N-representability conditions beyond T1 and T2: 8 electrons in 6 orbitals of formamidine with its C–N3 bond stretched to 1.75 Å

Formamidine (CH₄N₂, SMILES NC=N, with its heavy atoms numbered from the left), with its C–N3 bond stretched from 1.26 to 1.75 Å. Bond lengths in Å: N1–C 1.36. We keep 8 electrons in 6 atom-centred combinations of RHF/cc-pVDZ orbitals, and freeze the other 16. They are 1 = sp(C→N3), 2 = sp(N3→C), 3 = sp(N3), 4 = p(N1), 5 = p(C), 6 = px(N3).

H = Σ h_pq E_pq + ½ Σ (pq|rs)(E_pq E_rs − δ_qr E_ps), where E_pq = a_p†a_q + b_p†b_q, and a and b annihilate up and down electrons. Our bounds are for this finite model, defined by these rounded integrals, with h_pq = h_qp, (pq|rs) = (qp|rs) = (rs|pq) and all others zero. Repulsion integrals under 2 were replaced by their mean field. All energies are in millihartree.
h11 = −3104, h22 = −3565, h33 = −3563, h44 = −2356, h55 = −2672, h66 = −3253, h12 = −229, h13 = −85, h14 = 10, h15 = 3, h16 = −1, h23 = −258, h25 = 2, h34 = −1, h35 = −8, h36 = 1, h45 = −89, h46 = −17, h56 = −17
(11|11) = 752, (11|22) = 426, (11|33) = 333, (11|44) = 311, (11|55) = 583, (11|66) = 348, (22|22) = 806, (22|33) = 646, (22|44) = 202, (22|55) = 318, (22|66) = 638, (33|33) = 756, (33|44) = 173, (33|55) = 267, (33|66) = 613, (44|44) = 687, (44|55) = 334, (44|66) = 185, (55|55) = 610, (55|66) = 280, (66|66) = 650
(12|12) = 12, (13|13) = 5, (14|14) = 2, (15|15) = 71, (16|16) = 3, (23|23) = 84, (25|25) = 2, (26|26) = 45, (36|36) = 93, (45|45) = 5, (56|56) = 4
(11|12) = 11, (11|13) = −22, (11|14) = −2, (11|23) = 54, (11|45) = −14, (11|56) = −8, (22|12) = −12, (22|13) = 9, (22|23) = 61, (22|35) = 2, (22|45) = −8, (22|46) = 7, (22|56) = −7, (33|12) = −24, (33|13) = 17, (33|35) = 2, (33|45) = −7, (33|46) = 7, (33|56) = −11, (44|12) = −2, (44|13) = −13, (44|15) = 2, (44|23) = 14, (44|45) = −7, (44|46) = 7, (44|56) = −9, (55|13) = −19, (55|15) = −2, (55|23) = 35, (55|45) = −8, (55|56) = −17, (66|12) = −15, (66|13) = 10, (66|23) = 21, (66|35) = 2, (66|45) = −6, (66|46) = 7, (66|56) = −9
(12|23) = 10, (12|56) = 4, (13|23) = −9, (14|15) = −7, (15|16) = 5, (15|25) = 3, (15|26) = 11, (15|35) = −5, (15|36) = 11, (15|45) = −2, (16|25) = 2, (16|36) = 4, (23|45) = −2, (23|56) = 3, (25|26) = 2, (25|36) = 4, (26|36) = 25, (34|36) = 2, (35|36) = −4

We want a narrow window on the energy E of the lowest singlet. What should we reach for if even the three-index conditions T1 and T2 aren't enough? The variational 2-RDM (two-electron reduced density matrix) lower bound, or bootstrap, is a semidefinite program. Its unknowns are the one- and two-body moments (expectation values), and it minimizes ⟨H⟩ under conditions that the true state meets. The moments that it finds, the minimizer, need not be those of any state. They can be taken real, and averaged over spin rotations. We start with the sum rules ⟨N⟩ = 8, ⟨E_pq N⟩ = 8⟨E_pq⟩ and ⟨S²⟩ = 0, and with ⟨O†O⟩ ≥ 0 for every O that removes two electrons (the P condition), adds two (Q) or moves one (G). Once we have added the three-index conditions, we set a target for the gap. At each step we try several further conditions, and keep the cheapest that meets the target, or else the cheapest that gains at least two thirds as much as the best.

For orbital 1, say, n1 = E11, m1 = 2 − n1, q1 = n1 − 1, S1 is its spin, and s1 projects on single occupation. A configuration lists the number of electrons in each orbital. The upper bound comes from a trial state, here the lowest singlet eigenvector, at −14790.422. Its main configurations, with their weights rounded down, are 112211 28.3%, 112202 14.6%, 202202 10.5%, 022211 9.2%, 112112 9.1%, 112121 6.3%. Numbers are computed in floating point unless they are called proved. Proved bounds are rounded outwards. Unproved energies and gains can be off by 1 in their last digit, as we round them so that they add up. Working uses the printed numbers, an expectation value given without working uses the unrounded moments, and a 0 may be a small number rounded.

P, Q and G give −14795.763, which leaves a gap of 5.341. We show a few of the moments, rounded, in units of 10⁻⁴. We mostly pick ones that differ a lot from the trial state's.
moment | meaning | trial state | minimizer
S1·S2 | spin correlation of sp(C→N3) and sp(N3→C) | −4434 | −4518
S1·S5 | spin correlation of sp(C→N3) and p(C) | 328 | 370
S2·S4 | spin correlation of sp(N3→C) and p(N1) | −17 | 2
S2·S5 | spin correlation of sp(N3→C) and p(C) | −379 | −428
S5·S6 | spin correlation of p(C) and px(N3) | −3250 | −3334
E23 | an electron from sp(N3) to sp(N3→C) | −257 | −244
E23² | a pair from sp(N3) to sp(N3→C) | −356 | −420
Against the trial state, the minimizer changes the terms of H that move no electrons by −10.14. Among the others, it saves most on moving a pair from sp(N3) to sp(N3→C) (−0.54), then an electron from sp(N3) to sp(N3→C) (−0.39), then a pair from sp(N3→C) to px(N3) (−0.32).

Erdahl's T1 condition is ⟨O†O + OO†⟩ ≥ 0 for any sum O of products of three annihilators. The three-body terms cancel. T2 is like T1, but for products of a creator followed by two annihilators. The negative eigenvalues of the whole T1 matrix, over spin orbitals, add up to −611 in those units, with most weight on products of the orbitals 166 (9%), 255 (8%), 122 (7%) and 116 (6%). Those of T2 add up to −4630, led by 6†25 (5%), 5†16 (5%), 1†25 (3%) and 6†12 (3%).

T2′ extends T2 by letting each of its two squares add its own single annihilators, on any of the same orbitals, to O.
Adding all of T1, which costs 2695, leaves 3.138. Adding all of T2′ as well, which costs 30201, leaves 0.576.

Step 1. Together they give −14790.998, which leaves a gap of 0.576. We set a target of 0.05.
moment | meaning | trial state | minimizer
q2 | excess electrons in sp(N3→C) | −708 | −689
s1 | sp(C→N3) singly occupied | 6001 | 6032
s2 | sp(N3→C) singly occupied | 6012 | 6051
E13 | an electron from sp(N3) to sp(C→N3) | 414 | 416
E62E15 | electrons from sp(N3→C) to px(N3) and from p(C) to sp(C→N3) | −3804 | −3824
Against the trial state, the minimizer changes the terms of H that move no electrons by −2.00. Among the others, it saves most on moving an electron from sp(N3) to sp(C→N3) (−0.10), then two electrons from sp(N3→C) and p(C) to sp(C→N3) and px(N3) (−0.04), then a pair from sp(N3) to px(N3) (−0.04).

We can ask that a few orbitals have a positive reduced density matrix, with only the electron numbers and spins that the other orbitals can complete. Its higher moments are new unknowns, shared with any other condition on those orbitals.
A condition's cost is its number of Lagrange multipliers: one for an equation or inequality, and r(r + 1)/2 for each spin block with r rows, which makes 2034 for P, Q and G. Its least eigenvalue is that of its matrix at the current minimizer, in the moments' units, with a row for each distinct product of operators. Its gain is the rise in the bound when we add it and solve again. A density matrix has a row for each allowed state. Higher moments are chosen to make the least eigenvalue as large as possible, even where kept conditions share them.
To search for good orbitals for a type and size of condition, we find its least eigenvalue on up to 20 sets, and try those where it is lowest.
condition | cost | least eigenvalue | gain
density matrix of {1,2,6} | 91 | −0.18 | 0.006
density matrix of {1,2,3,6} | 507 | −0.40 | 0.130
density matrix of {1,2,4,6} | 507 | −0.34 | 0.123
density matrix of {1,2,5,6} | 507 | −0.61 | 0.201
density matrices of all triples | 1820 | −0.32 | 0.023
We keep the density matrix of {1,2,5,6}, and the gap falls to 0.375.

Step 2.
moment | meaning | trial state | minimizer
m3 | holes in sp(N3) | 72 | 77
s1 | sp(C→N3) singly occupied | 6001 | 6013
s2 | sp(N3→C) singly occupied | 6012 | 6029
E23 | an electron from sp(N3) to sp(N3→C) | −257 | −235
E63² | a pair from sp(N3) to px(N3) | −22 | −27

The Brillouin conditions are ⟨[H, E_pq]⟩ = 0, which holds in any eigenstate.
condition | cost | least eigenvalue | gain
Brillouin conditions | 15 | – | 0.006
density matrix of {1,2,3} | 91 | −0.03 | 0.014
density matrix of {1,2,3,6} | 507 | −0.07 | 0.250
density matrix of {1,3,5,6} | 507 | −0.07 | 0.078
density matrix of {2,3,5,6} | 507 | −0.05 | 0.136
The last addition has raised the gain of the density matrix of {1,2,3,6} from 0.130 to 0.250. We keep the density matrix of {1,2,3,6}, and the gap falls to 0.125.

Step 3. The unit is now 10⁻⁵.
moment | meaning | trial state | minimizer
m3 | holes in sp(N3) | 721 | 744
q1q5 | excess electrons in sp(C→N3) times excess electrons in p(C) | −10959 | −11045
S3·S5 | spin correlation of sp(N3) and p(C) | −2 | −6
E23 | an electron from sp(N3) to sp(N3→C) | −2567 | −2451
E63² | a pair from sp(N3) to px(N3) | −216 | −261

condition | cost | least eigenvalue | gain
density matrix of {1,4,5} | 91 | 0.01 | 0.000
density matrix of {1,3,5,6} | 507 | −0.20 | 0.039
density matrix of {1,4,5,6} | 507 | −0.03 | 0.007
density matrix of {2,3,5,6} | 507 | −0.20 | 0.061
We keep the density matrix of {2,3,5,6}, and the gap falls to 0.064.

Step 4.
moment | meaning | trial state | minimizer
m3 | holes in sp(N3) | 721 | 734
q5 | excess electrons in p(C) | −14307 | −14278
S1·S4 | spin correlation of sp(C→N3) and p(N1) | 93 | 87
E23 | an electron from sp(N3) to sp(N3→C) | −2567 | −2546
E63² | a pair from sp(N3) to px(N3) | −216 | −256
Against the trial state, the minimizer changes the terms of H that move no electrons by −0.069. Among the others, it saves most on moving a pair from sp(N3) to px(N3) (−0.037), then an electron from sp(N3) to sp(N3→C) (−0.034).

condition | cost | least eigenvalue | gain
density matrix of {1,4,5} | 91 | 0.01 | 0.000
density matrix of {1,2,4,5} | 507 | −0.09 | 0.007
density matrix of {1,3,5,6} | 507 | 0 | 0.006
density matrix of {1,4,5,6} | 507 | −0.03 | 0.013
density matrix of {2,3,4,5} | 507 | −0.01 | 0.002
The last addition has raised the gain of the density matrix of {1,4,5,6} from 0.007 to 0.013. We keep the density matrix of {1,4,5,6}, and the gap falls to 0.051.

We stop here, at our limit of four steps.

These four additions cost 2028, and fall short of the target. Leaving out each addition in turn would lose 0.292, 0.153, 0.067 and 0.013. With our additions but without T2′, the gap would be 0.288.

For the conditions that we kept, the Lagrange multipliers write H as a constant plus terms with nonnegative expectation values (a sum-of-squares certificate, too long to print). Rounding them and the trial state, checking in exact arithmetic and rounding the result outwards proves −14790.473 ≤ E ≤ −14790.421.
Evaluating the certificate in the trial state shows where the remaining gap is, rounded so as to add up: 0.002 in Q, 0.026 in all of T2′, 0.014 in the density matrix of {1,2,5,6}, 0.004 in the density matrix of {1,2,3,6}, 0.003 in the density matrix of {2,3,5,6} and 0.002 in the density matrix of {1,4,5,6}. The other conditions have under 0.001 each.